Cutting a 12-site piece of the triangular lattice into fragments: lower bounds in the attractive Hubbard model

The sites, with one orbital each, lie on a triangular grid:

 1   2   3   4       5
       6   7   8   9  10
            11      12

The 18 nearest-neighbour bonds are 1–2–3–4, 6–7–8–9–10, 2–6, 3–6, 3–7, 4–7, 4–8, 5–9, 5–10, 7–11, 8–11, 9–12 and 10–12. The Hamiltonian is H = −Σ tᵢⱼhᵢⱼ + U Σ nᵢ↑nᵢ↓, where hᵢⱼ = Σσ (c†ᵢσ cⱼσ + h.c.) hops along a bond. The hopping tᵢⱼ is 0.5 on 8–9, and 1 on the other bonds, with U = −2.

We bound E₀, the lowest energy of this finite lattice model with eight electrons, using interacting pieces of at most six sites.

Bounds are rounded outwards (lower ones down, upper ones up). Gaps and percentages come from the printed numbers.

From above, the best determinant found gives −19.577 and a Lanczos vector of spin 0 over 245,025 determinants gives E₀ ≤ −20.052, with a hopping energy of −15.9. For a lower bound, put xᵢ = nᵢ − 1 and qᵢ = xᵢ²/2. Since Σxᵢ = −4, the on-site terms equal −2Σqᵢ + 4, and any multiple μ(Σxᵢ + 4) can be subtracted. If H is cut into pieces, E₀ is at least the sum of their lowest eigenvalues, each taken over all electron numbers N and spins S (Anderson's bound).

Start with the stars (a site and its neighbours). A piece that lies inside a larger one is dropped. Each term is shared equally among those of the five pieces that contain it. Here μ = 0, which leaves a constant of 4.

piece | how many | N, S | energy ≥
−h₁₂ − (1/2)(h₂₃ + h₂₆) − (1/3)h₃₆ − 2q₁ − q₂ − (2/3)(q₃ + q₆) | 1 | 4, 0 | −4.324
−(1/2)(h₂₃ + h₂₆ + h₃₄ + h₃₇ + h₆₇) − (1/3)(h₃₆ + h₄₇) − q₂ − (2/3)(q₃ + q₄ + q₆ + q₇) | 1 | 4, 0 | −4.245
−(1/2)(h₃₄ + h₃₇ + h₄₈ + h₆₇ + h₇₈ + h₇,₁₁ + h₈,₁₁) − (1/3)(h₃₆ + h₄₇) − (2/3)(q₃ + q₄ + q₆ + q₇ + q₈) − q₁₁ | 1 | 6, 0 | −5.322
−(1/3)h₄₇ − (1/2)(h₄₈ + h₇₈ + h₇,₁₁ + h₈,₁₁) − (1/4)h₈₉ − (2/3)(q₄ + q₇ + q₈) − (q₉ + q₁₁) | 1 | 4, 0 | −3.976
−(h₅₉ + h₅,₁₀ + h₉,₁₀ + h₉,₁₂ + h₁₀,₁₂) − (1/4)h₈₉ − 2(q₅ + q₁₀ + q₁₂) − (2/3)q₈ − q₉ | 1 | 4, 0 | −7.854

So E₀ ≥ 4 − 4.324 − 4.245 − 5.322 − 3.976 − 7.854 = −21.721. The pieces' ground states disagree: ⟨h₄₇⟩ is 0.26 in {3, 4, 6, 7, 8, 11} but 1.19 in {2, 3, 4, 6, 7} (the symmetry-averaged trial state has 0.90), and ⟨q₈⟩ is 0.298 in {4, 7, 8, 9, 11} but 0.486 in {5, 8, 9, 10, 12} (the trial state has 0.314). Moving a little of a term to the piece where it contributes the higher energy raises the sum.

The next table tunes the shares, then adds a free-electron piece that spans the whole graph (its minimum is −Σ|one-electron levels|), and then lets overlapping pieces trade terms Sᵢ·Sⱼ, xᵢxⱼ and longer hops that cancel in the sum. Each entry has its own tuned μ. A linking piece is a bond that those rings miss, with its neighbours if that makes at most six.

pieces | how many | sites in each | equal | tuned | free piece | trades | gap/hopping energy | seconds
bonds | 18 | 2 | −31.551 | −29.811 | −22.637 | −22.637 | 16% | 1.2
stars | 5 | 4–6 | −21.567 | −20.502 | −20.491 | −20.342 | 1.8% | 6.1
connected triples | 29 | 3 | −28.388 | −26.461 | −21.947 | −21.474 | 8.9% | 12
connected sets of four | 44 | 4 | −26.403 | −21.865 | −21.036 | −20.802 | 4.7% | 37
fused triangles (joined in pairs where they share a bond) with linking pieces | 7 | 2–4 | −22.963 | −22.090 | −21.036 | −20.913 | 5.4% | 1.9

For the stars, the three steps remove 70%, 1% and 10% of the equal shares' gap.

Here is a whole certificate on the stars, with the shares from the column “tuned” rounded. Here μ = −0.14, which leaves a constant of 4.56. One piece is left with no terms. A piece's slack is its mean in the trial state less its bound.

piece | copies | N, S | energy ≥ | slack
−h₁₂ − 0.51h₂₃ − 0.58h₂₆ − 0.1h₃₆ − 2q₁ − 1.94q₂ + 0.21q₃ − 0.39q₆ + 0.14x₁ + 0.08x₂ − 0.04x₃ − 0.03x₆ | 1 | 2, 0 | −3.892 | 0.098
−0.49(h₂₃ + h₆₇) − 0.42h₂₆ − 0.6h₃₄ − 0.9h₃₆ − 0.34h₃₇ − 0.09h₄₇ − 0.06(q₂ + q₄) − 1.89q₃ − 1.8q₆ + 0.06q₇ + 0.06x₂ − 0.01(x₃ + x₇) + 0.1x₄ + 0.05x₆ | 1 | 2, 0 | −4.354 | 0.205
−0.4h₃₄ − 0.66h₃₇ − 0.91h₄₇ − (h₄₈ + h₇₈ + h₇,₁₁ + h₈,₁₁) − 0.51h₆₇ − 0.32q₃ − 1.94q₄ + 0.19q₆ − 2.06q₇ − 2.01q₈ − 2q₁₁ + 0.19x₃ + 0.04x₄ + 0.12x₆ + 0.15x₇ + 0.07x₈ + 0.14x₁₁ | 1 | 3, 1/2 | −8.625 | 0.128
−(h₅₉ + h₅,₁₀ + h₉,₁₀ + h₉,₁₂ + h₁₀,₁₂) − 0.5h₈₉ − 2(q₅ + q₉ + q₁₀ + q₁₂) + 0.01q₈ + 0.14(x₅ + x₉ + x₁₀ + x₁₂) + 0.07x₈ | 1 | 2, 0 | −8.205 | 0.033

So E₀ ≥ 4.56 − 3.892 − 4.354 − 8.625 − 8.205 = −20.516. The slacks add up to 0.464, which is this certificate's gap, and 44% of that lies in the piece on {2, 3, 4, 6, 7}. The best entry in the table of all the cuts gives −20.342 ≤ E₀ ≤ −20.052.